H₄³⁺ as a trapezoid: a lower bound from the local energy of a combination of Slater functions

An electron moves around these fixed nuclei, with positions (x, y, z) in bohr:
  1: charge 1 at (−0.7, 0.8, 0)
  2: charge 1 at (−0.7, −0.8, 0)
  3: charge 1 at (0.69, 1.6, 0)
  4: charge 1 at (0.69, −1.6, 0)
E is the ground-state energy. In atomic units, without the constant repulsion between the nuclei, H = −∇²/2 + V, where V is the sum over the nuclei of −(charge)/(distance from the nucleus). Write Δ for ∇².
A variational calculation with many Gaussians gives E ≈ −2.2427 (computed). The task is to prove a lower bound without a basis set.

Terms that are alike share a coefficient, and are written as sums:
  Σ is over all the nuclei
  Σ_A is over nuclei 1 and 2
  Σ_B is over nuclei 3 and 4
  Σ_K is over the pair (1, 2), 1.6 apart
  Σ_L is over the pairs (1, 3) and (2, 4), 1.6 apart
  Σ_M is over the pair (3, 4), 3.2 apart
Inside a sum, a is the electron's distance from the first nucleus and b from the second. So |∇a| = 1 and Δa = 2/a, and c = ∇a·∇b is the cosine of the angle between the directions to the two nuclei. Also r² = x² + y² + z².

For a positive function P, which may have cusps but no kink across a surface, the local energy of φ = P is
  W = Hφ/φ = V − ΔP/(2P).
For any state ψ, integration by parts gives ⟨ψ|H − W|ψ⟩ = ∫|∇ψ − ψ∇φ/φ|²/2 ≥ 0, so E ≥ inf W (Barta's inequality). If P is a linear combination of fixed functions, W ≥ a given bound is one linear constraint on the coefficients for each point, so the best bound comes from linear programs, and needs no integrals. Only a few constraints are active. Adding a multiple of f to P changes W at the rate ((V − W)f − Δf/2)/P. The sum of these rates, weighted by the active constraints' Lagrange multipliers, is the rate at which the best bound starts to change, so it gives the coefficient's sign. The exception is an f that outgrows P far away, as a negative coefficient would then make P negative. Limits are for ε → 0⁺. Where W diverges, the constraint is that its leading coefficient is not negative, and the rates are those of that coefficient. The rates use the printed coefficients. Multipliers and optimized values are only computed. The multipliers add up to 1, apart from those where W diverges, and negligible ones are left out. “Proved” means that P > 0 and W ≥ the bound were verified for all configurations by interval arithmetic on boxes, with 1/r as a coordinate far away, and with each pole bounded through its coefficient. Proved bounds are rounded down, and the gaps and their percentages come from the bounds and E as printed.

Far away, W tends to −k²/2 if P falls off as exp(−kr), so the bound can only approach E if k ≤ √(−2E) ≈ 2.12. Start with equal orbitals on all the nuclei, P = Σ(exp(−1.9a)). At a nucleus, W has a pole with coefficient 1.9/P minus the charge. For one nucleus of each kind:
  nucleus 1: P ≈ 1.100, coefficient 0.727
  nucleus 3: P ≈ 1.055, coefficient 0.801
No pole is negative, and E ≥ −3.22 is proved, which leaves a gap of 0.98 to the computed E. W is lowest at (0.2, 0, 0), 1.2 from nuclei 1 and 2, which is constraint (1).

Each new term comes from a scan of simple ones, with exponents and constants sized from the variational calculation. Every candidate in turn is added, with all the coefficients roughly optimized, and is set aside if that fails or makes them very large. One of the rest is picked by how close its bound comes to the computed E, with a penalty for a long formula. The other candidates shown are sampled afterwards, favouring those that gain, but leaving out any that beat it or nearly tie. Pairs of the candidates shown are tried too, though some may be skipped. A pair is kept only if it looks clearly better than those tried that include the term picked and have no tiny coefficient. The search also tries dropping a term that it added earlier. These tries are reported only when they are adopted.

Round 1. About 90 candidates are tried for a term βf, including these:
  f = Σ_M(exp(−0.95a − 0.95b)/(a + b)), Δf = Σ_M((−1.9/(a(a + b)) − 1.9/(b(a + b)) + 1.805(1 + c)/(a + b) − 2/(a(a + b)²) − 2/(b(a + b)²) + 3.8(1 + c)/(a + b)² + 4(1 + c)/(a + b)³) exp(−0.95a − 0.95b)).
  f = Σ_B(a² exp(−1.9a)), Δf = Σ_B((6 − 11.4a + 3.61a²) exp(−1.9a)). It outgrows P far away, so β ≥ 0.
  f = Σ_L(b exp(−1.9a)), Δf = Σ_L((2/b − 3.8b/a + 3.61b − 3.8c) exp(−1.9a)). It outgrows P far away, so β ≥ 0.
  f = exp(−1.9√(3 + r²)), Δf = (3.61r²/(3 + r²) + 1.9r²/((3 + r²)√(3 + r²)) − 5.7/√(3 + r²)) exp(−1.9√(3 + r²)).
  f = Σ_L(ab exp(−1.5a − 1.5b)), Δf = Σ_L((2a/b + 2b/a − 6a − 6b + 2c + 4.5ab − 3ac − 3bc + 4.5abc) exp(−1.5a − 1.5b)).
With all the coefficients optimized again:
  f | rate at (1) | best β | bound
  Σ_M(exp(−0.95a − 0.95b)/(a + b)) | 0.068 | 12 | −3.10
  Σ_B(a² exp(−1.9a)) | 0.72 | 0.81 | −3.08
  Σ_L(b exp(−1.9a)) | 0.29 | 0.21 | −3.17
  exp(−1.9√(3 + r²)) | 0.25 | 26 | −2.77
  Σ_L(ab exp(−1.5a − 1.5b)) | 0.21 | 4.7 | −2.86
Keep exp(−1.9√(3 + r²)), so that P = Σ(exp(−1.9a)) + β exp(−1.9√(3 + r²)).
With β = 20, E ≥ −2.78 is proved, which leaves a gap of 0.54.

Round 2. About 90 candidates are tried for a term γf, including these:
  f = Σ_L(exp(−0.95a − 1.9b)), Δf = Σ_L((−1.9/a − 3.8/b + 0.9025(5 + 4c)) exp(−0.95a − 1.9b)).
  f = Σ_M(exp(−0.95a − 0.95b)/(a + b)).
  f = Σ_L(ab exp(−3a − 3b)), Δf = Σ_L((2a/b + 2b/a − 6a(2 + c) − 6b(2 + c) + 2c + 18ab(1 + c)) exp(−3a − 3b)).
  f = Σ_A(a exp(−6a)), Δf = Σ_A((2/a − 24 + 36a) exp(−6a)).
  f = x² exp(−1.9√(3 + r²))/(3 + r²), Δf = (2/(3 + r²) − 13.3x²/((3 + r²)√(3 + r²)) − 14x²/(3 + r²)² + 3.61r²x²/(3 + r²)² + 9.5r²x²/((3 + r²)²√(3 + r²)) + 8r²x²/(3 + r²)³) exp(−1.9√(3 + r²)).
  f = Σ_K(exp(−1.9b)/(1 + a) + exp(−1.9a)/(1 + b)), Δf = Σ_K((−3.8/(a(1 + b)) + 3.61/(1 + b) − 2/(b(1 + b)²) + 3.8c/(1 + b)² + 2/(1 + b)³) exp(−1.9a) + (−3.8/(b(1 + a)) + 3.61/(1 + a) − 2/(a(1 + a)²) + 3.8c/(1 + a)² + 2/(1 + a)³) exp(−1.9b)).
  f = Σ_K(exp(−1.9a − 0.95b) + exp(−0.95a − 1.9b)), Δf = Σ_K((−3.8/a − 1.9/b + 0.9025(5 + 4c)) exp(−1.9a − 0.95b) + (−1.9/a − 3.8/b + 0.9025(5 + 4c)) exp(−0.95a − 1.9b)).
With all the coefficients optimized again:
  f | best γ | bound
  Σ_L(exp(−0.95a − 1.9b)) | 0.44 | −2.64
  Σ_M(exp(−0.95a − 0.95b)/(a + b)) | no gain (meaning under about 1% of what is left to gain)
  Σ_L(ab exp(−3a − 3b)) | 4.0 | −2.63
  Σ_A(a exp(−6a)) | −1.5 | −2.71
  x² exp(−1.9√(3 + r²))/(3 + r²) | −12 | −2.72
  Σ_K(exp(−1.9b)/(1 + a) + exp(−1.9a)/(1 + b)) | −0.30 | −2.76
  Σ_K(exp(−1.9a − 0.95b) + exp(−0.95a − 1.9b)) | −0.23 | −2.75
Keep Σ_L(ab exp(−3a − 3b)), so that P = Σ(exp(−1.9a)) + β exp(−1.9√(3 + r²)) + γ Σ_L(ab exp(−3a − 3b)).
With γ = 4 and β = 20, E ≥ −2.64 is proved, which leaves a gap of 0.40.
At the optimum, the active constraints are:
  (1) (−0.77, 0.25, 0), 0.55 from nucleus 1: multiplier 0.95
  (2) (−0.1, 1.3, 0), 0.78 from nucleus 1: multiplier 0.05

Round 3. So far k = 1.9. Try other values in P = Σ(exp(−ka)) + β exp(−k√(3 + r²)) + γ Σ_L(ab exp(−3a − 3b)), optimizing the coefficients for each:
  k = 1.5: −2.74
  k = 1.6: −2.71
  k = 1.8: −2.65
  k = 1.9: −2.63
  k = 2.1: −2.70
So k stays at 1.9.

Round 4. About 90 candidates are tried for a term δf, including these:
  f = Σ_K(ab exp(−3a − 3b)), Δf = Σ_K((2a/b + 2b/a − 6a(2 + c) − 6b(2 + c) + 2c + 18ab(1 + c)) exp(−3a − 3b)).
  f = Σ_L((a² − b²) exp(−6a)), Δf = Σ_L((−36a + 12b²/a + 36a² − 36b² + 24bc) exp(−6a)).
  f = Σ_M(exp(−0.95a − 0.95b)/(a + b)).
  f = Σ_L(ab exp(−1.5a − 1.5b)).
  f = Σ_K(exp(−1.9b)/(1 + a) + exp(−1.9a)/(1 + b)).
  f = z² exp(−3√(1 + r²)), Δf = (2 + 9r²z²/(1 + r²) + 3r²z²/((1 + r²)√(1 + r²)) − 21z²/√(1 + r²)) exp(−3√(1 + r²)).
  f = Σ_L((a² − b²) exp(−3a)), Δf = Σ_L((−18a + 6b²/a + 9a² − 9b² + 12bc) exp(−3a)).
With all the coefficients optimized again:
  f | rates at (1), (2) | weighted sum | best δ | bound
  Σ_K(ab exp(−3a − 3b)) | 0.021, −0.0014 | 0.020 | 5.3 | −2.54
  Σ_L((a² − b²) exp(−6a)) | 0.71, 0.23 | 0.69 | 0.027 | −2.61
  Σ_M(exp(−0.95a − 0.95b)/(a + b)) | −0.0045, −0.0014 | −0.0043 | −5.4 | −2.61
  Σ_L(ab exp(−1.5a − 1.5b)) | −0.0026, 0.11 | 0.0030 | no gain
  Σ_K(exp(−1.9b)/(1 + a) + exp(−1.9a)/(1 + b)) | 0.35, −0.062 | 0.33 | 0.30 | −2.55
  z² exp(−3√(1 + r²)) | −0.020, −0.0091 | −0.019 | −6.6 | −2.52
  Σ_L((a² − b²) exp(−3a)) | −0.69, 1.2 | −0.60 | −0.023 | −2.62
Some of their pairs, including the one that looked best, as δf + ηg:
  f | g | best δ, η | bound
  Σ_M(exp(−0.95a − 0.95b)/(a + b)) | Σ_L((a² − b²) exp(−3a)) | −5.7, −0.033 | −2.60
  Σ_K(exp(−1.9b)/(1 + a) + exp(−1.9a)/(1 + b)) | Σ_L((a² − b²) exp(−3a)) | 0.64, 0.093 | −2.52
  Σ_M(exp(−0.95a − 0.95b)/(a + b)) | z² exp(−3√(1 + r²)) | −4.9, −6.6 | −2.50
  Σ_L(ab exp(−1.5a − 1.5b)) | Σ_K(exp(−1.9b)/(1 + a) + exp(−1.9a)/(1 + b)) | 1.2, 1.5 | −2.45
Keep Σ_L(ab exp(−1.5a − 1.5b)) and Σ_K(exp(−1.9b)/(1 + a) + exp(−1.9a)/(1 + b)), so that P = Σ(exp(−1.9a)) + β exp(−1.9√(3 + r²)) + γ Σ_L(ab exp(−3a − 3b)) + δ Σ_L(ab exp(−1.5a − 1.5b)) + η Σ_K(exp(−1.9b)/(1 + a) + exp(−1.9a)/(1 + b)).
With η = 1.5, δ = 1.2, γ = 20 and β = 23, E ≥ −2.46 is proved, which leaves a gap of 0.22.
At the optimum, the active constraints are:
  (1) (−1.5, 0, 0), 1.1 from nuclei 1 and 2: multiplier 0.66
  (2) (−0.47, 1.75, 0.53), 1.1 from nucleus 1: multiplier 0.18
  (3) (−0.35, 0.88, 0), 0.36 from nucleus 1: multiplier 0.1
  (4) (0.47, 1.37, 0), 0.32 from nucleus 3: multiplier 0.06

Round 5. About 90 candidates are tried for a term ζf, including these:
  f = Σ_K(ab exp(−1.5a − 1.5b)), Δf = Σ_K((2a/b + 2b/a − 6a − 6b + 2c + 4.5ab − 3ac − 3bc + 4.5abc) exp(−1.5a − 1.5b)).
  f = x² exp(−3√(3 + r²)), Δf = (2 + 9r²x²/(3 + r²) + 3r²x²/((3 + r²)√(3 + r²)) − 21x²/√(3 + r²)) exp(−3√(3 + r²)).
  f = Σ_L(exp(−0.95a − 1.9b)).
  f = exp(−1.9√(1 + r²)), Δf = (3.61r²/(1 + r²) + 1.9r²/((1 + r²)√(1 + r²)) − 5.7/√(1 + r²)) exp(−1.9√(1 + r²)).
  f = Σ_M((a − b) exp(−1.9a) + (b − a) exp(−1.9b)), Δf = Σ_M((2/a − 3.8(a − b)/a − 2/b + 3.8(c − 1) + 3.61(a − b)) exp(−1.9a) + (−2/a + 2/b − 3.8(b − a)/b + 3.8(c − 1) + 3.61(b − a)) exp(−1.9b)).
With all the coefficients optimized again:
  f | rates at (1), (2), (3), (4) | weighted sum | best ζ | bound
  Σ_K(ab exp(−1.5a − 1.5b)) | 0.084, 0.0024, −0.031, −0.024 | 0.051 | 1.5 | −2.378
  x² exp(−3√(3 + r²)) | 0.0060, −0.00060, −0.0012, −0.00096 | 0.0037 | 11 | −2.409
  Σ_L(exp(−0.95a − 1.9b)) | −0.014, −0.0012, 0.055, 0.56 | 0.030 | 0.47 | −2.441
  exp(−1.9√(1 + r²)) | −0.0042, −0.010, −0.054, −0.069 | −0.014 | −1.6 | −2.425
  Σ_M((a − b) exp(−1.9a) + (b − a) exp(−1.9b)) | 0.021, 0.17, 0.29, −2.4 | −0.071 | no gain
Keep Σ_K(ab exp(−1.5a − 1.5b)), so that P = Σ(exp(−1.9a)) + β exp(−1.9√(3 + r²)) + γ Σ_L(ab exp(−3a − 3b)) + δ Σ_L(ab exp(−1.5a − 1.5b)) + η Σ_K(exp(−1.9b)/(1 + a) + exp(−1.9a)/(1 + b)) + ζ Σ_K(ab exp(−1.5a − 1.5b)).
With ζ = 1.6, η = 1.5, δ = 2.2, γ = 19 and β = 11, E ≥ −2.381 is proved, which leaves a gap of 0.14.

In all, P = Σ(exp(−1.9a)) + 11 exp(−1.9√(3 + r²)) + 19 Σ_L(ab exp(−3a − 3b)) + 2.2 Σ_L(ab exp(−1.5a − 1.5b)) + 1.5 Σ_K(exp(−1.9b)/(1 + a) + exp(−1.9a)/(1 + b)) + 1.6 Σ_K(ab exp(−1.5a − 1.5b))
gives E ≥ −2.381. The gap is 6.2% of the binding energy, −E.